Sharing out the kinetic energy in Be₂H₄¹¹⁺ as a piece of the body-centred cubic lattice

Nuclei 1–6, of charges 1, 1, 4, 1, 4, 1, are fixed at (0,0,0), (0,2,2), (1,1,1), (1,1,3), (2,2,2) and (3,3,3), in units of 0.5/√3. An electron in ℝ³, at distances r₁, …, r₆ from them, has H = −½Δ − 1/r₁ − 1/r₂ − 4/r₃ − 1/r₄ − 4/r₅ − 1/r₆ in atomic units. How well do fragments of fewer than 6 nuclei bound its ground energy E from below?

Bounds are rounded outwards (lower ones down, upper ones up). Gaps, and the percentages of them closed, come from the printed bounds.

The point group C₂ makes the sites within {1,6}, {2,4} and {3,5} equivalent. The distances are
site | to 1 | to 2 | to 3 | to 4 | to 5 | to 6
1 | 0 | 0.816 | 0.5 | 0.957 | 1 | 1.5
2 | 0.816 | 0 | 0.5 | 0.5 | 0.577 | 0.957
3 | 0.5 | 0.5 | 0 | 0.577 | 0.5 | 1

If H is an average of Hamiltonians with charges on fewer sites, E is at least the average of their ground energies, since H's ground state is a trial state for each of these fragments. If each fragment's weight is shared among its images under C₂, it's enough to match the total charges 2 on {1,6}, 2 on {2,4} and 8 on {3,5}. Single atoms do best with charge 12 each and the weights 1/6, 1/6 and 2/3, which gives E ≥ −72. For more sites, a search with linear programs picks weights, and charges in steps of 0.5. Beyond pairs it skips some sets of sites, favouring the most spread out. Pairs are certified in spheroidal coordinates, larger fragments by Birman–Schwinger.

With nearest-neighbour pairs:
−½Δ − 6/r₁ − 6/r₃ (sites 0.5 apart) ≥ −32.80, weight 1/3
−½Δ − 6/r₂ − 6/r₄ (sites 0.5 apart) ≥ −32.80, weight 1/6
−½Δ − 6/r₃ − 6/r₅ (sites 0.5 apart) ≥ −32.80, weight 1/2
The charges add up: (1/3)(6) = 2 on {1,6}; (1/6)(12) = 2 on {2,4}; (1/3)(6) + (1/2)(12) = 8 on {3,5}. So E ≥ −(1/3)(32.80) − (1/6)(32.80) − (1/2)(32.80) ≥ −32.80.

With all pairs:
−½Δ − 6/r₁ − 6/r₅ (sites 1 apart) ≥ −24.44, weight 1/3
−½Δ − 6/r₂ − 6/r₅ (sites 0.577 apart) ≥ −30.63, weight 1/3
−½Δ − 6/r₃ − 6/r₅ (sites 0.5 apart) ≥ −32.80, weight 1/3
The charges add up: (1/3)(6) = 2 on {1,6}; (1/3)(6) = 2 on {2,4}; (1/3)(6) + (1/3)(6) + (1/3)(12) = 8 on {3,5}. So E ≥ −(1/3)(24.44) − (1/3)(30.63) − (1/3)(32.80) ≥ −29.29.

With triples:
−½Δ − 4.5/r₁ − 3.5/r₂ − 4.5/r₅ (sites 0.816, 1, 0.577 apart) ≥ −22.15, weight 9/182
−½Δ − 4/r₁ − 3/r₃ − 4.5/r₅ (sites 0.5, 1, 0.5 apart) ≥ −22.09, weight 55/182
−½Δ − 4.5/r₁ − 3.5/r₃ − 5/r₅ ≥ −26.29, weight 23/182
−½Δ − 3.5/r₂ − 4/r₃ − 4.5/r₅ (sites 0.5, 0.577, 0.5 apart) ≥ −26.95, weight 95/182
The charges add up: (9/182)(4.5) + (55/182)(4) + (23/182)(4.5) = 2 on {1,6}; (9/182)(3.5) + (95/182)(3.5) = 2 on {2,4}; (9/182)(4.5) + (55/182)(7.5) + (23/182)(8.5) + (95/182)(8.5) = 8 on {3,5}. So E ≥ −(9/182)(22.15) − (55/182)(22.09) − (23/182)(26.29) − (95/182)(26.95) ≥ −25.17.

With quadruples:
−½Δ − 1.5/r₁ − 4/r₃ − 2/r₄ − 4/r₅ (sites 0.5, 0.957, 1, 0.577, 0.5, 0.5 apart) ≥ −23.86, weight 1/2
−½Δ − 2.5/r₁ − 3.5/r₃ − 2/r₄ − 4/r₅ ≥ −23.61, weight 1/4
−½Δ − 2.5/r₁ − 4/r₃ − 2/r₄ − 4.5/r₅ ≥ −27.01, weight 1/4
The charges add up: (1/2)(1.5) + (1/4)(2.5) + (1/4)(2.5) = 2 on {1,6}; (1/2)(2) + (1/4)(2) + (1/4)(2) = 2 on {2,4}; (1/2)(8) + (1/4)(7.5) + (1/4)(8.5) = 8 on {3,5}. So E ≥ −(1/2)(23.86) − (1/4)(23.61) − (1/4)(27.01) ≥ −24.59.

All 6 nuclei together, with 10 Sturmian shells each, give −24.461 ≤ E ≤ −24.380 in 1.2 s. Gaps are measured from −24.380.
fragments | site sets tried | lower | gap/(−E) | previous gap closed | added time
atoms | 3 | −72 | 195% | – | –
nearest-neighbour pairs | 4 | −32.80 | 35% | 82% | 90 ms
all pairs | 9 | −29.29 | 20% | 42% | 0.4 s
triples | 8 | −25.17 | 3.2% | 84% | 13 s
quadruples | 8 | −24.59 | 0.86% | 73% | 33 s
About 11% of the last gap is slack in the fragments' own floors, judging by uncertified energies.

By weight, the chosen pairs are 0.692 apart, against 0.747 over all 15 pairs. Searching again without one pair and its equivalents takes −29.29 to −37.52 for {3,5}, −30.13 for {1,5} and −30.02 for {2,5}. The pair bound lets each fragment choose its own state, with these uncertified moments:
state | ⟨−½Δ⟩ | ⟨1/r⟩ at 1,6 | ⟨1/r⟩ at 2,4 | ⟨1/r⟩ at 3,5
{1,5}, charges 6, 6 | 16.5 | 3.41 | – | 3.41
{2,5}, charges 6, 6 | 16.2 | – | 3.90 | 3.90
{3,5}, charges 6, 6 | 17.1 | – | – | 4.16
all 6 | 9.9 | 1.40 | 2.05 | 3.42
On average they pay 16.6 of kinetic energy for 45.9 of attraction, where the real state pays 9.9 for 34.3.